The two lowest ³S levels of C⁴⁺, with all forces screened at κ = 0.6

Two electrons move in continuous space around a fixed nucleus of charge 6. In atomic units,
H = p₁²/2 + p₂²/2 − 6exp(−0.6r₁)/r₁ − 6exp(−0.6r₂)/r₂ + exp(−0.6r₁₂)/r₁₂.
The ³S sector has L = 0, even parity and antisymmetry in the positions of 1 and 2. Its continuum starts at E∞, the screened 1s energy of C⁵⁺. Enclose its lowest levels E₁ ≤ E₂, relative to the binding energies Bₖ = E∞ − Eₖ, taking the bound on E₃ from a homotopy.

Bounds and the final ranges are rounded outwards (lower ends down, upper ends up). Gaps and shortfalls come from the printed numbers, unless stated otherwise.

The start. Dropping exp(−0.6r₁₂)/r₁₂ leaves H(0), two electrons in −6exp(−0.6r)/r. Counting nodes in interval arithmetic gives −14.65408911 ≤ E∞ ≤ −14.65408910. Every other orbital lies above −1.8, and twice that exceeds E∞, so below E∞ one electron stays in 1s. Screening raises a level by between 0 and 3.6:
orbital | Coulomb | screened ≥ | Coulomb + 3.6
2s | −4.50000 | −1.79742 | −0.90000
3s | −2.00000 | −0.11550 | 1.60000
There is no 4s level below −0.001.
Adding E∞, the lowest ³S levels of H(0) are at least −16.45151 (1s2s), −14.76959 (1s3s) and −14.65509 (all the rest).

The homotopy. H(t) = H(0) + t exp(−0.6r₁₂)/r₁₂ increases with t, so E₃ ≥ −14.65509, which is H(0)'s bound, holds at t = 1 too, with no intermediate step.

Temple and Lehmann. Take the bound on E₃ as ρ = −14.65509. No level lies between E₂ and ρ, so (H − E₂)(H + 14.65509) ≥ 0. Any ψ with ⟨H⟩ < −14.65509 and variance σ² then gives E₂ ≥ ⟨H⟩ − σ²/(−14.65509 − ⟨H⟩). Temple's bound uses the second Rayleigh–Ritz function, and Lehmann's the function that maximizes the right-hand side, among
ψ = P(Ω) exp(−6r₁ − 1.3r₂) + P(Ω − 2) exp(−9r₁ − 9r₂) − (1 ↔ 2),
where each P(n) is any polynomial of degree n in r₁, r₂, r₁₂ (absent for n < 0). The table gives the Ritz upper bound, that function's variance, the two lower bounds, and the gap from Lehmann to Ritz.
Ω | terms | Ritz | σ² | Temple | Lehmann | gap/B₂ | seconds
1 | 4 | −13.990 | 28.6 | – | – | – | 0.05
2 | 10 | −14.6576 | 0.0600 | −39 | −16.1 | 41 | 0.07
3 | 21 | −14.6716 | 0.345 | −36 | −15.9 | 34 | 0.2
4 | 38 | −14.6853 | 0.0288 | −15.64 | −14.729 | 1.2 | 0.4
5 | 63 | −14.6879 | 0.0404 | −16.0 | −14.705 | 0.48 | 1
6 | 97 | −14.6891 | 0.0129 | −15.07 | −14.6928 | 0.10 | 3
7 | 142 | −14.6895 | 0.00699 | −14.90 | −14.6909 | 0.039 | 5
8 | 199 | −14.68970 | 0.00289 | −14.774 | −14.69014 | 0.012 | 9
Up to Ω = 1 the Ritz value exceeds −14.65509, so no lower bound is given. Interval arithmetic certifies −14.69014 ≤ E₂ ≤ −14.68970, and the upper bound gives the scale B₂ ≈ 0.03561.

Where the slack in E₂ is. By quadrature, each range of the larger distance holds these shares of the Ritz function's probability and variance:
max(r₁, r₂) | probability at Ω = 6 | σ² at Ω = 2 | σ² at Ω = 6
below 0.08 | < 0.1% | 2.3% | 37.9%
0.08 to 0.6 | 0.6% | 39.2% | 49.1%
0.6 to 5 | 64.8% | 51.7% | 11.1%
5 to 10 | 33.7% | 6.8% | 1.4%
above 10 | 0.9% | < 0.1% | 0.5%

Level 1. The lower bound on E₂, rounded down, now serves as ρ = −14.7, with
ψ = P(Ω) exp(−6r₁ − 2.5r₂) + P(Ω − 2) exp(−9r₁ − 9r₂) − (1 ↔ 2).
Ω | terms | Ritz | σ² | Temple | Lehmann | gap/B₁ | seconds
0 | 1 | −14.4 | 69.3 | – | – | – | 0.03
1 | 4 | −15.8747 | 0.0686 | −15.934 | −15.904 | 0.024 | 0.04
2 | 10 | −15.88127 | 0.0871 | −15.956 | −15.893 | 0.0095 | 0.07
3 | 21 | −15.88279 | 0.00227 | −15.8848 | −15.88307 | 2.3e-4 | 0.2
4 | 38 | −15.882824 | 1.35e-4 | −15.88294 | −15.882877 | 4.3e-5 | 0.5
6 | 97 | −15.8828260 | 4.52e-6 | −15.8828299 | −15.8828278 | 1.5e-6 | 2
Up to Ω = 0 the Ritz value exceeds −14.7, so no lower bound is given. At Ω = 2, by the unrounded values, Lehmann gives up about 0.0052 in ⟨H⟩ to cut σ² from 0.0871 to 0.0196. So −15.8828278 ≤ E₁ ≤ −15.8828260, and the upper bound gives the scale B₁ ≈ 1.229.

A certificate of 8 terms:
ψ = (1 − 3.5r₂ − 0.1r₁₂ + 0.25r₁r₂ + 0.46r₁² − 0.25r₁r₁₂ − 0.52r₁²r₂ − 0.093r₂⁴) exp(−6r₁ − 2.5r₂) − (1 ↔ 2)
has ⟨H⟩ ≈ −15.88255 and σ² ≈ 0.00501. Subtracting 0.00501/1.18255 gives E₁ ≥ −15.8868, which is 0.0032 B₁ short of the upper bound. Refitting without each term in turn, with unrounded coefficients, multiplies the shortfall by 150, 180, 6.7, 2.5, 2.5, 2.5, 3.0, 2.1.

Uncertified moments of three trial functions for E₁, where a cusp is the mean logarithmic slope of ψ at contact:
function | Ritz, Ω = 2 | Lehmann, Ω = 2 | Ritz, Ω = 6
⟨r₁⟩ = ⟨r₂⟩ | 0.7305 | 0.7072 | 0.7365
⟨r₁₂⟩ | 1.246 | 1.202 | 1.258
⟨1/r₁₂⟩ | 0.9531 | 0.9831 | 0.9501
cusp in r₁ (Kato's value: −6) | −5.984 | −5.996 | −6.000

What follows. One unit of energy is about 27.211 eV, and the approximate values come from the lower ends. The last 2 columns show how far each lower bound falls short of the best upper one, divided by that level's scale.
k | Bₖ | ≈ Bₖ in eV | H(0) | Lehmann
1 | 1.2287368 to 1.2287387 | 33.4 | 0.46 | 1.5e-6
2 | 0.03561 to 0.03606 | 0.969 | 2.2 | 0.012
Any third ³S level is bound by at most 0.0011.